Chiral Rabi model with a Kerr term: third level of a sector

A doublet (σz = ±1, σ₊ = σ₋† = |↑⟩⟨↓|) couples to untruncated oscillators a and b. In units of a's quantum,
H = a†a + 1.25b†b + 0.5a†²a² + 0.8(aσ₊ + a†σ₋) + 0.8(b†σ₊ + bσ₋).
Enclose the third-lowest eigenvalue E among the states that H connects to |0,0,↑⟩ (no quanta in a, none in b).

Bounds are rounded outwards (lower ones down, upper ones up). Gaps come from the printed numbers.

bσ₋ annihilates |0,0,↑⟩, and a†σ₋ and b†σ₊ alternately generate |0,0,↑⟩, |1,0,↓⟩, |1,1,↑⟩, |2,1,↓⟩, |2,2,↑⟩, …. In this chain d(n) = ⟨n|H|n⟩ and β(n) = ⟨n−1|H|n⟩², counting sites from 0.
|j,j,↑⟩: d(2j) = j + 1.25j + 0.5j(j−1) = 0.5j² + 1.75j, β(2j) = 0.64j.
|j+1,j,↓⟩: d(2j+1) = (j+1) + 1.25j + 0.5j(j+1) = 0.5j² + 2.75j + 1, β(2j+1) = 0.64(j+1).
Thus d = 0, 1, 2.25, 4.25, 5.5, 8.5, 9.75, 13.75, … and β = 0, 0.64, 0.64, 1.28, 1.28, 1.92, 1.92, 2.56, ….

For any weight q > 0, a link can lower the energy by at most qψ(n)² + (β/q)ψ(n−1)², by a completed square. So H ≥ diag R, with R(n) = d(n) − q(n) − β(n+1)/q(n+1) and q(0) = 0. For the tail, q(2j) = 1.25j and q(2j+1) = 1.25(j+1) give
R(2j) = 0.5j² + 1.75j − 1.25j − 0.512 = 0.5j² + 0.5j − 0.512,
R(2j+1) = 0.5j² + 2.75j + 1 − 1.25(j+1) − 0.512 = 0.5j² + 1.5j − 0.762.
Beyond site 6, R(n) ≥ R(7) = 8.238 ≥ x = 2.184, so there the pivots of H − x, eliminated inwards by p(n) = d(n) − x − β(n+1)/p(n+1), are at least q(n). From q(7) = 5, rounding down:
p(6): 7.566 − 2.56/5 → 7.054
p(5): 6.316 − 1.92/7.054 → 6.043
p(4): 3.316 − 1.92/6.043 → 2.998
p(3): 2.066 − 1.28/2.998 → 1.639
p(2): 0.066 − 1.28/1.639 → −0.715
p(1): −1.184 + 0.64/0.715 → −0.289
p(0): −2.184 + 0.64/0.289 → 0.03
With two negative pivots, Sylvester's law of inertia allows at most two levels below x, so E ≥ 2.184.

Cutting the chain after site 6 can only raise each level (Ritz). At x = 2.186, rounding up:
p(6): 7.564 → 7.564
p(5): 6.314 − 1.92/7.564 → 6.061
p(4): 3.314 − 1.92/6.061 → 2.998
p(3): 2.064 − 1.28/2.998 → 1.638
p(2): 0.064 − 1.28/1.638 → −0.717
p(1): −1.186 + 0.64/0.717 → −0.293
p(0): −2.186 + 0.64/0.293 → −0.001
Three are negative, so E < 2.186.

Likewise, with more digits and enough sites to converge, for levels 1 to 4:
level | uncoupled | lower | upper
1 | 0 | −0.5109 | −0.5108
2 | 1 | 0.9466 | 0.9467
3 | 2.25 | 2.1853 | 2.1854
4 | 4.25 | 3.9498 | 3.9499
Levels 2 and 3 stay at least 1.23 apart.

Levels 2 to 4 have the mean spacing D ≈ 1.50. Each row is a separate certificate, whose pivots keep more digits than the worked ones.
last site kept | lower (pivots) | upper (chain cut there) | gap/D | time
2 | 1.23 (tail) | 2.70 | 0.98 | 2 ms
3 | 2.167 | 2.261 | 0.063 | 4 ms
4 | 2.179 | 2.194 | 0.010 | 3 ms
5 | 2.18501 | 2.18577 | 5.1e-4 | 3 ms
7 | 2.18539952 | 2.18540006 | 3.6e-7 | 3 ms
8 | 2.1853998445 | 2.1853998531 | 5.7e-9 | 3 ms
(tail): set by the least R further out.

The uncertified eigenvector's largest weights are 41% on |1,1,↑⟩, 33% on |1,0,↓⟩ and 19% on |2,1,↓⟩, with ⟨a†a⟩ ≈ 1.18, ⟨b†b⟩ ≈ 0.659 and ⟨σz⟩ ≈ −0.044.